Weighted clusters for the spin-1/2 Heisenberg model on the pendant-spin martini lattice, J = (−1, −0.5, 0.4, 0.8)

Spins 1/2 sit on the infinite martini lattice with one extra site hanging from every site. Its 2D cell has eight sites (A1 to A3, B, C1 to C3, D), and B(0,−1) is B shifted by (0,−1) cells. Each cell's ten bonds form four symmetry classes:
class 1, J₁ = −1: A1–A2, A1–A3, A2–A3 (making triangles)
class 2, J₂ = −0.5: A1–B(0,−1), A2–B(−1,0), A3–B (making three-arm stars)
class 3, J₃ = 0.4: A1–C1, A2–C2, A3–C3 (to the pendant sites, making dimers)
class 4, J₄ = 0.8: B–D (to the pendant sites, making dimers)
H = Σ J Sᵢ·Sⱼ counts each bond once, with ħ = 1. Bound the ground-state energy per site, e.

Bounds are rounded outwards (lower ones down, upper ones up). Unless stated otherwise, gaps and percentages come from the printed numbers.

Let c₁, c₂, c₃, c₄ be the means of ⟨S·S⟩ over each class. Then e = −0.375 c₁ − 0.1875 c₂ + 0.15 c₃ + 0.1 c₄. Adding angular momenta shows −c₁ ≥ −1/4 on a bond, −c₂ ≥ −1/4 on a bond, c₃ ≥ −3/4 on a bond and c₄ ≥ −3/4 on a bond. Multiplying by 0.375, 0.1875, 0.15 and 0.1 and summing gives e ≥ −0.3282.

Any state bounds e from above. These repeat a unit along the given cell vectors, perhaps with commuting or disjoint gates on top, so that interval arithmetic can evaluate them on the infinite lattice.
optimized unit | repeated by | e ≤
eight unentangled spins | (1,0) (0,1) | −0.2031
eight spins with 10 commuting gates exp(−iθSᶻSᶻ), one a bond, in local axes | (1,0) (0,1) | −0.2377
one 16-site cluster | (1,0) (1,−2) | −0.2498
one 16-site cluster joined by two 4-site gates | (1,0) (1,−2) | −0.2534

For Anderson's cluster bound, spread one cell's total couplings, −3 for c₁, −1.5 for c₂, 1.2 for c₃ and 0.8 for c₄, over the matching terms in a cluster, to make an operator W. Averaged over its symmetry copies, ⟨W⟩ = 8e in the ground state, so e ≥ λ/8 for its lowest eigenvalue λ. The weights can be tuned, and other terms added with weights that cancel over equivalent places, since neither changes that average. These are five of 32 clusters tried with tuned weights, each the best trade-off of bound and simplicity in its size range, except IV, picked as a weaker contrast:
I, A1 with its four neighbours and three further sites: A1, B(0,−1), C1, D(0,−1), A2, A3, A3(0,−1), A2(1,−1)
II, A1 with its four neighbours and five further sites: A1, B(0,−1), C1, D(0,−1), A2, A3, C2, C3, A3(0,−1), A2(1,−1)
III, A1 with its four neighbours and seven further sites: A1, B(0,−1), C1, D(0,−1), A2, A3, C2, C3, A3(0,−1), A2(1,−1), B, B(−1,0)
IV, C1 with its one neighbour and eleven further sites: C1, A1, B(0,−1), A2, A3, A3(0,−1), A2(1,−1), B, B(−1,0), C3(0,−1), C2(1,−1), D, D(−1,0)
V, a class-4 bond with its three neighbours and nine further sites: B, D, A1(0,1), C1(0,1), A3, A2(1,0), C3, C2(1,0), A1, A1(1,0), A2, A3(1,0), C1, C1(1,0)

The table has certified lower bounds on e, with the number of free weights in brackets. The gap is from a row's best bound to the best trial state's energy, relative to that energy's magnitude, 0.2534.
cluster | sites | bonds by class | equal weights | tuned weights | added pair terms | added four-site terms | gap | seconds
I | 8 | 3+3+1+1 | −0.2700 | −0.2620 (2) | −0.2613 (4) | −0.2613 (9) | 3.1% | 0.2
II | 10 | 3+3+3+1 | −0.2618 | −0.2599 (3) | −0.2585 (8) | −0.2584 (28) | 2.0% | 0.5
III | 12 | 3+5+3+1 | −0.2622 | −0.2592 (4) | −0.2579 (15) | not run | 1.8% | 0.7
IV | 13 | 3+5+3+2 | −0.2869 | −0.2695 (4) | −0.2622 (14) | not run | 3.5% | 3
V | 14 | 6+3+5+1 | −0.2646 | −0.2593 (5) | −0.2577 (21) | not run | 1.7% | 3
On V, tuned weights close 47% of the gap from −0.2646 and added pair terms 14%. The 12 sites of III beat the 13 of IV by 0.0043.

Number the sites of III from 1 to 12. Each row's terms share its weight evenly.
for | terms | equal weight | mean in a ground state of that W | tuned weight
c₁ | 1–5, 1–6 | −2 | 0.225 | −2.4
c₁ | 5–6 | −1 | 0.226 | −0.6
c₂ | 1–2 | −0.3 | 0.102 | −0.8
c₂ | 2–9, 2–10 | −0.6 | 0.146 | −0.5
c₂ | 5–12, 6–11 | −0.6 | 0.209 | −0.2
c₃ | 1–3 | 0.4 | −0.531 | 0.6
c₃ | 5–7, 6–8 | 0.8 | −0.517 | 0.6
c₄ | 2–4 | 0.8 | −0.690 | 0.8
Equal weights let c₂ be 0.102 on 1–2 but 0.209 on the equivalent 5–12. Tuning gives these two terms the weights −0.80 and −0.10, and both means become 0.151 in a mixture of the tuned W's lowest states. For total Sᶻ = 0, 1, 2, 3, 4, W's lowest levels are −2.0736, −2.0736, −2.0736, −1.9275, −1.6892, and no other sector goes below the least of them. With these rounded weights, interval Cholesky factorization proves W ≥ −2.0736, so e ≥ −0.2592.

That optimum still tells apart operators that the lattice makes equivalent. Added terms equalize the sets (a), (b) and (c) in turn, each the best of up to four tried, using four of the eleven further free weights.
set | added terms | mean just before its turn | weight
(a) | S·S on 1–9, 1–10 | 0.140 | −0.06
(a) | S·S on 9–10 | 0.250 | 0.06
(b) | S·S on 2–11, 2–12 | 0.106 | −0.02
(b) | S·S on 11–12 | 0.249 | 0.02
(c) | S·S on 1–7, 1–8 | −0.297 | 0.06
(c) | S·S on 3–5, 3–6 | −0.308 | −0.25
(c) | S·S on 5–8, 6–7 | −0.299 | 0.19
The eight earlier weights are now −3.2, 0.2, −0.7, −0.62, −0.18, 0.7, 0.5, 0.8. With this rounding, W ≥ −2.0637, so e ≥ −0.2580, a gain of 0.0012. With unrounded weights, the three steps bring 70.3%, 18.4% and 11.3% of the gain. The table's −0.2579 comes from a separate certificate, with all 15 free weights tuned to seven decimals.

The best lower bound is the table's entry for V with added pair terms, whose certificate isn't printed. So −0.2577 ≤ e ≤ −0.2534, which is 0.0503 to 0.0546 below the unentangled state's −0.2031. Quantum Monte Carlo on 800 sites at temperature 1/40 gives an uncertified −0.2548 ± 0.0001, 67% of the way from the lower bound to the upper.
uncertified mean | optimum of cluster V | best trial state | difference × coefficient in e
c₁ | 0.2231 | 0.2168 | 0.0024
c₂ | 0.1410 | 0.0910 | 0.0094
c₃ | −0.5424 | −0.5637 | −0.0032
c₄ | −0.6618 | −0.7051 | −0.0043
The last column adds up to 0.0043, which is cluster V's gap.

Retuning cluster III, without added terms, at other values of J₂ gives these bounds, beside its uncertified means:
J₂ | e ≥ | c₁ | c₂ | c₃ | c₄
−1.1 | −0.3019 | 0.23 | 0.21 | −0.49 | −0.55
−0.9 | −0.2863 | 0.23 | 0.20 | −0.50 | −0.58
−0.7 | −0.2718 | 0.23 | 0.18 | −0.52 | −0.62
−0.3 | −0.2497 | 0.22 | 0.10 | −0.56 | −0.71
−0.1 | −0.2445 | 0.22 | 0.04 | −0.57 | −0.75
0.3 | −0.2516 | 0.22 | −0.15 | −0.55 | −0.69
Used as a trial state at another J₂, the original ground state has energy e + (0.375 c₂)(J₂ + 0.5), which can't be below that row's bound. Since e ≤ −0.2534, J₂ = −0.1 gives c₂ ≥ (−0.2445 + 0.2534)/0.15 ≥ 0.059 and J₂ = −1.1 gives c₂ ≤ (−0.3019 + 0.2534)/(−0.225) ≤ 0.216.